A sum of squares for a Heisenberg magnet on an open chain of six sites

Site i has spin sᵢ and spin vector Sᵢ (ħ = 1). Enclose the lowest eigenvalue E₀ of
  (a) H = S₁·S₂ + S₂·S₃ + 2S₃·S₄ + S₄·S₅ + S₅·S₆, with all spins 1/2
  (b) H = 3S₁·S₂ + 2S₂·S₃ + 3S₃·S₄ + 2S₄·S₅ + 3S₅·S₆, with all spins 1/2

Bounds are rounded outwards (lower ones down, upper ones up). Percentages come from the rounded numbers as printed.

(a) The aim is to write the energy as a constant plus squares A†A, whose means cannot be negative. Write [i j] for 4Sᵢ·Sⱼ. For spins ½, [i j]² = 3 − 2[i j] and [i j][j k] + [j k][i j] = 2[i k]. H is unchanged by the site permutation (1 6)(2 5)(3 4). Average the ground state over the group that this generates, and write ≃ between operators that then have equal means. Let K = 4H ≃ 2[1 2] + 2[2 3] + 2[3 4], and take
  A₁ = 7 + [3 4] + [4 5] + [5 6]
    A₁² = 58 + 12[3 4] + 12[4 5] + 12[5 6] + 2[3 5] + 2[3 4][5 6] + 2[4 6] ≃ 58 + 12[3 4] + 12[2 3] + 12[1 2] + 2[2 4] + 2[1 2][3 4] + 2[1 3]
Let W = A₁², and compare it with the energy term by term:
operator | coefficient in W | in 6K
[1 2] | 12 | 12
[2 3] | 12 | 12
[3 4] | 12 | 12
[2 4] | 2 | 0
[1 2][3 4] | 2 | 0
[1 3] | 2 | 0
1 | 58 | 0
So 6K ≃ W − 58 − 2[2 4] − 2[1 2][3 4] − 2[1 3]. As ⟨W⟩ ≥ 0 and each bracket is −3 or 1, 4E₀ ≥ (−58 − 2 − 18 − 2)/6 = −40/3 ≥ −13.3334.

For an upper bound, take −a + 4b − c, where a = (1,2)(3,6)(4,5), b = (1,2)(3,4)(5,6), c = (1,4)(2,3)(5,6) are products of singlets (↑↓ − ↓↑)/√2. Between two of them, Sᵢ·Sⱼ is −3/4 or 3/4 times the overlap if their bonds link i to j in an odd or even number of steps, and otherwise 0. So
  ⟨a|H|a⟩ = (3/4)(−1 − 1) = −3/2
  ⟨a|b⟩ = −1/2, ⟨a|H|b⟩ = (−3/8)(−1 − 2 − 1 − 1) = 15/8
  ⟨a|c⟩ = 1/4, ⟨a|H|c⟩ = (3/16)(−1 − 1 − 2 − 1 − 1) = −9/8
  ⟨b|H|b⟩ = (3/4)(−1 − 2 − 1) = −3
  ⟨b|c⟩ = −1/2, ⟨b|H|c⟩ = (−3/8)(−1 − 1 − 2 − 1) = 15/8
  ⟨c|H|c⟩ = (3/4)(−1 − 1) = −3/2
and ⟨H⟩ = [−3/2 − 8·(15/8) + 2·(−9/8) + 16·(−3) − 8·(15/8) − 3/2]/[1 − 8·(−1/2) + 2·(1/4) + 16 − 8·(−1/2) + 1] = −333/106 ≤ −3.1415.

Hence −3.3334 ≤ E₀ ≤ −3.1415, a gap of 6.1% of the trial energy's depth below the spectrum's mean (at 0). Numerically (uncertified) E₀ ≈ −3.1511, so the lower bound has 95% of the slack.

(b) Average as before. Let K = 4H ≃ 6[1 2] + 4[2 3] + 3[3 4], and take
  A₁ = 7 + [2 3] + 2[3 4]
    A₁² = 64 + 12[2 3] + 20[3 4] + 4[2 4]
  A₂ = 9 + 3[1 2] + [2 3]
    A₂² = 111 + 36[1 2] + 16[2 3] + 6[1 3]
  A₃ = 2[1 3] + [2 3]
    A₃² = 15 − 8[1 3] + 4[1 2] − 2[2 3]
Let W = 3A₁² + 3A₂² + 2A₃²:
operator | in W | in 20K
[1 2] | 3·36 + 2·4 = 116 | 120
[2 3] | 3·12 + 3·16 + 2·(−2) = 80 | 80
[3 4] | 3·20 = 60 | 60
[2 4] | 3·4 = 12 | 0
[1 3] | 3·6 + 2·(−8) = 2 | 0
1 | 3·64 + 3·111 + 2·15 = 555 | 0
So 20K ≃ W − 555 + 4[1 2] − 12[2 4] − 2[1 3]. Thus 4E₀ ≥ (−555 − 12 − 12 − 2)/20 = −29.05.

For an upper bound, take 4a − b − c, where a = (1,2)(3,4)(5,6), b = (1,2)(3,6)(4,5), c = (1,4)(2,3)(5,6). So
  ⟨a|H|a⟩ = (3/4)(−3 − 3 − 3) = −27/4
  ⟨a|b⟩ = −1/2, ⟨a|H|b⟩ = (−3/8)(−3 − 3 − 2 − 3) = 33/8
  ⟨a|c⟩ = −1/2, ⟨a|H|c⟩ = (−3/8)(−3 − 2 − 3 − 3) = 33/8
  ⟨b|H|b⟩ = (3/4)(−3 − 2) = −15/4
  ⟨b|c⟩ = 1/4, ⟨b|H|c⟩ = (3/16)(−3 − 2 − 3 − 2 − 3) = −39/16
  ⟨c|H|c⟩ = (3/4)(−2 − 3) = −15/4
and ⟨H⟩ = [16·(−27/4) − 8·(33/8) − 8·(33/8) − 15/4 + 2·(−39/16) − 15/4]/[16 − 8·(−1/2) − 8·(−1/2) + 1 + 2·(1/4) + 1] = −1491/212 ≤ −7.0330.

Hence −7.2625 ≤ E₀ ≤ −7.0330, a gap of 3.3% of the trial energy's depth below the spectrum's mean (at 0). Numerically E₀ ≈ −7.0471, so the lower bound has 94% of the slack.